Bose–Bose mixture on the triangular lattice at filling 1 + 1

Each site of the infinite triangular lattice holds any number of bosons a and b, with n = n_a + n_b. A site has 6 neighbours.
H = −Σ_⟨ij⟩ K_ij + Σ u_i, with K_ij = a_i†a_j + ½b_i†b_j + h.c. and u = 30n_a(n_a − 1) + 30n_b(n_b − 1) + 15n_a n_b.
Bound e, the lowest energy per site at mean density ⟨n_a⟩ = 1 and ⟨n_b⟩ = 1.

Bounds and percentage ranges are rounded outwards (lower ends down, upper ends up). Gaps and other percentages come from the printed numbers.

Anderson's bound writes H as a sum of overlapping cluster Hamiltonians h, each at least its lowest level. A chemical potential handles the density: replacing u by v = u − 19n_a − 18n_b shifts e by −37. Each h conserves N = Σ n, so small N can be diagonalized (levels at or near the minimum are rounded down, to certified floors). For the tail of large N, h is bounded by a sum of one-site floors, since K_ij ≤ κ_i + κ_j with κ = n_a + ½n_b, and minimizing over the composition gives u ≥ (75/4)n² − 30n. Of the coefficients of n_a and n_b, the lower is used for n.
A bond has h = −K₁₂ + (1/6)(v₁ + v₂). On |ab, ab⟩, |a², b²⟩, |ab², a⟩, |a²b, b⟩, |a²b², 0⟩ (symmetrized) it is [−22/3, 0, −1, −2, 0; 0, 23/3, −√2, −½√2, 0; −1, −√2, 8/3, 0, −√2; −2, −½√2, 0, 8/3, −½√2; 0, 0, −√2, −½√2, 53/3]. For N = 0…4 the lowest levels, with their (N_a, N_b), are 0, −4.167 (1, 0), −6.869 (1, 1), −7.771 (1, 2), −7.818 (2, 2). For whole n the floor is 3.125n² − (55/6)n ≥ 5n − 95/6 on each end, so h ≥ 5N − 95/3, which is at least −6.6667 from N = 5 on. So e ≥ 37 + 3 × (−7.818) ≥ 13.546.

Trial states bound e from above. The best Gutzwiller product of one-site states that was found has n = 2. On-site energy 15 and hopping 0 give, allowing 0.001 for rounding errors, e ≤ 15.001. Products of clusters of 2 sites, holding 1/6 of the bonds, give 14.959. Those of 3 sites, holding 1/3 of the bonds, give 14.913. A pair gas starts from n = 2 everywhere, with energy 15. Exciting a bond to the normalized first-order correction to its two sites costs Δ = 60, with matrix element τ = √5. Let ψ be the square root of a distribution that excites disjoint bonds with weight y² each, y = 0.037. As ψ ≥ 0 and no off-diagonal element of H is positive, other hops can be dropped, and a bond that is excited with probability w adds at most w(Δ − 2τ/y). The monomer–dimer recursion gives w ≥ 0.001348. With 3 bonds per site that adds at most −0.246, so e ≤ 14.754.

In the table, a cluster's bonds first have equal weights within a class, each with its share of its ends. Then each u, n_a, n_b and bond gets its own weight. The chemical potential is optimized for every entry. Sectors up to the listed N are certified one by one, on symmetric states, which hold the lowest level by Perron–Frobenius. Gaps from the reweighted bounds to 14.754 are relative to T = 0.489, the size of the retained hopping energy in the pair gas.
clusters | sites | N ≤ | states in the largest sector | e ≥ (equal) | e ≥ (reweighted) | gap | seconds
bonds | 2 | 18 | 50 | 13.546 | 13.546 | 247% | 0.7
pairs of adjacent bonds | 3 | 9 | 162 | 14.001 | 14.153 | 123% | 1
triangles | 3 | 9 | 57 | 14.156 | 14.156 | 122% | 0.2
two triangles on one bond | 4 | 12 | 1896 | 14.340 | 14.399 | 73% | 4

Once averaged over the lattice's symmetries, a state has the same ⟨n⟩, ⟨u⟩ and ⟨K⟩ throughout each class, and reweighting exploits that. The optimum of the equally weighted two triangles on one bond has these uncertified averages:
part | averages | its best share of the class's u or K
α: 2 sites of degree 2 | ⟨n⟩ = 2.00, ⟨u⟩ = 15.736 | 0.09
β: 2 sites of degree 3 | ⟨n⟩ = 2.00, ⟨u⟩ = 15.714 | 0.91
4 bonds α–β | ⟨K⟩ = 0.47 | 0.67
1 bond β–β | ⟨K⟩ = 0.45 | 0.33
After reweighting, ⟨u⟩ = 15.707 on sites and ⟨K⟩ = 0.44 on bonds. Leaving the weights of n, of u or of the bonds unoptimized gives 14.353, 14.344 or 14.372. With all weights free, also making equivalent sites agree on every P(n) up to n = 5 adds nothing visible. At the reweighted optimum (14.399) the 4-site cluster has N = 8. Thus 14.399 ≤ e ≤ 14.754, and the Gutzwiller bound is too high by 50% to 124% of T.

With the hopping scaled by s, using reweighted triangles:
s | e ≥ | Gutzwiller e ≤
1/4 | 14.951 | 15.001
1/2 | 14.800 | 15.001
3/4 | 14.537 | 15.001
5/4 | 13.652 | 15.001
3/2 | 13.024 | 15.001
2 | 11.404 | 14.799
As e is concave in s, the true hopping energy at s = 1 is at least (11.404 − 14.754)/1 = −3.35 and at most (14.754 − 14.951)/0.75 < −0.262.